The transverse-field Ising model on a triangulated polyhedron with 10 vertices, at Γ = 4

With Pauli matrices on 10 sites, H = C − Γ Σ Xᵢ and C = Σ J ZᵢZⱼ over 24 bonds:
J = 1 on 1–2, 1–4, 1–9, 2–7, 3–7, 4–6, 5–6, 8–9, 8–10
J = −1 on 2–3, 2–4, 2–9, 2–10, 3–4, 3–6, 4–5, 4–9, 5–8, 5–9, 6–7, 6–8, 7–8, 7–10, 9–10
Bound the lowest energy E₀.

Bounds are rounded outwards (lower ones down, upper ones up), and the values g(b) are rounded down before they are summed. Errors come from the printed bounds.

C is least, −18, in 2 configurations, such as {1,6,7,8} down, which frustrates 3–6, 5–8, 7–10. So −18 − 10×4 = −58 ≤ E₀ ≤ −40, the energy with every X = 1. Give each site half of its bonds' energy, of size at most ½Σ|J|. Xᵢ anticommutes with that, so E₀ ≥ −√(4² + 1.5²) − 3×√(4² + 2²) − 3×√(4² + 2.5²) − 3×√(4² + 3²) ≥ −46.840.

No off-diagonal element is positive, so E₀ ≥ min Hψ/ψ over configurations, for any ψ > 0 (Barta). Take ψ = r^(C/2) with r = 0.88. If flipping site i raises C by 2bᵢ, then Hψ/ψ = Σ g(bᵢ) with g(b) = −b/2 − 4×0.88ᵇ, which is at least −4.858 at b = 6, −4.611 at 5, −4.399 at 4, −4.226 at 3, −4.098 at 2, −4.02 at 1, −4 at 0, −4.046 at −1, −4.166 at −2, −4.37 at −3, −4.671 at −4, −5.08 at −5, −5.614 at −6. The worst configuration at each value of C:
C | configurations | down spins of the worst | Hψ/ψ
−18 | 2 | {1,6,7,8} | 3g(6) + 4g(3) + 3g(2) ≥ −43.772
−14 | 6 | {1,3,6,7,8} | g(6) + g(5) + 2g(4) + 2g(3) + 2g(2) + g(1) + g(−2) ≥ −43.101
−12 | 16 | {1,6,7} | 2g(6) + 2g(4) + g(3) + g(2) + 2g(1) + g(0) + g(−3) ≥ −43.248
−10 | 18 | {1,6} | g(6) + 3g(4) + g(3) + g(2) + g(0) + 3g(−1) ≥ −42.517
−8 | 30 | {1,3,6,7} | 4g(4) + 2g(3) + g(0) + g(−1) + g(−2) + g(−3) ≥ −42.63
−6 | 70 | {1,2,6,7,8} | 2g(4) + 2g(3) + g(2) + 2g(1) + 2g(0) + g(−6) ≥ −43.002
−4 | 126 | {1,5,6,7} | g(6) + g(4) + g(3) + 2g(2) + g(1) + g(0) + g(−1) + g(−4) + g(−5) ≥ −43.496
−2 | 150 | {1,5,6} | 2g(4) + g(3) + 2g(2) + g(0) + g(−1) + 2g(−3) + g(−4) ≥ −42.677
0 | 172 | {1,2,6,7} | 2g(4) + g(2) + 2g(1) + g(0) + g(−1) + g(−2) + g(−3) + g(−6) ≥ −43.132
2 | 162 | {5,6,7} | g(4) + 2g(2) + g(1) + 2g(0) + g(−1) + g(−3) + g(−4) + g(−5) ≥ −42.782
4 | 108 | {2,3,4,5,7} | g(4) + 2g(1) + 3g(0) + g(−2) + g(−3) + g(−4) + g(−5) ≥ −42.726
6 | 86 | {1,2,5,7} | g(2) + 2g(1) + 2g(0) + 2g(−2) + 2g(−3) + g(−6) ≥ −42.824
8 | 54 | {1,2,5,6,7} | g(2) + g(1) + 2g(0) + 2g(−1) + g(−2) + g(−4) + g(−5) + g(−6) ≥ −43.741
10 | 18 | {2,5,6,7} | 2g(0) + 3g(−1) + 2g(−2) + 2g(−4) + g(−5) ≥ −42.892
12 | 6 | {2,3,5,7} | 2g(−1) + 5g(−2) + g(−3) + g(−4) + g(−5) ≥ −43.043
So Barta's bound is E₀ ≥ −43.772.

The eigenvector certifies −41.72827 ≤ E₀ ≤ −41.72826. It has mean X ≈ 0.95, and weight ≈ 0.025 on the 2 minima of C. Optimized Barta and Rayleigh bounds, with sizes counted after symmetry, and errors from that upper end relative to the 1.72826 that it gains below −40:
  log ψ ∝ C (1 parameter): −43.757 (117%) and −41.679 (2.9%)
  a weight per bond (8 parameters): −42.746 (59%) and −41.702 (1.5%)
  + ZᵢZⱼ at distance 2 (15 parameters): −41.972 (14%) and −41.72730 (0.056%)
  + any function of each bᵢ (25 parameters, 0.1 s): −41.778 (2.9%) and −41.72821 (<0.01%)
Minimizing ⟨H⟩ subject only to ⟨O†O⟩ ≥ 0 needs no enumeration. It gives −41.823 (5.5%; 49 moments) with O spanned by 1 and single Paulis, −41.823 (5.5%; 164 moments) with bond ZZ too and −41.7295 (0.072%; 1373 moments, 2 s) with all bond strings.

The two simple lower bounds at other fields, each retuned, with wC shared out among the sites and the rest bounded by C's minimum:
Γ | w | anticommutation ≥ | r | Barta ≥ | E₀ ≤
0.25 | 0.1 | −19.69 | 0.53 | −18.38 | −18.10
1 | 0.45 | −24.70 | 0.686 | −21.02 | −19.65
3 | 1 | −38.62 | 0.8456 | −34.99 | −32.51
10 | 1 | −102.96 | 0.95 | −101.47 | −100.62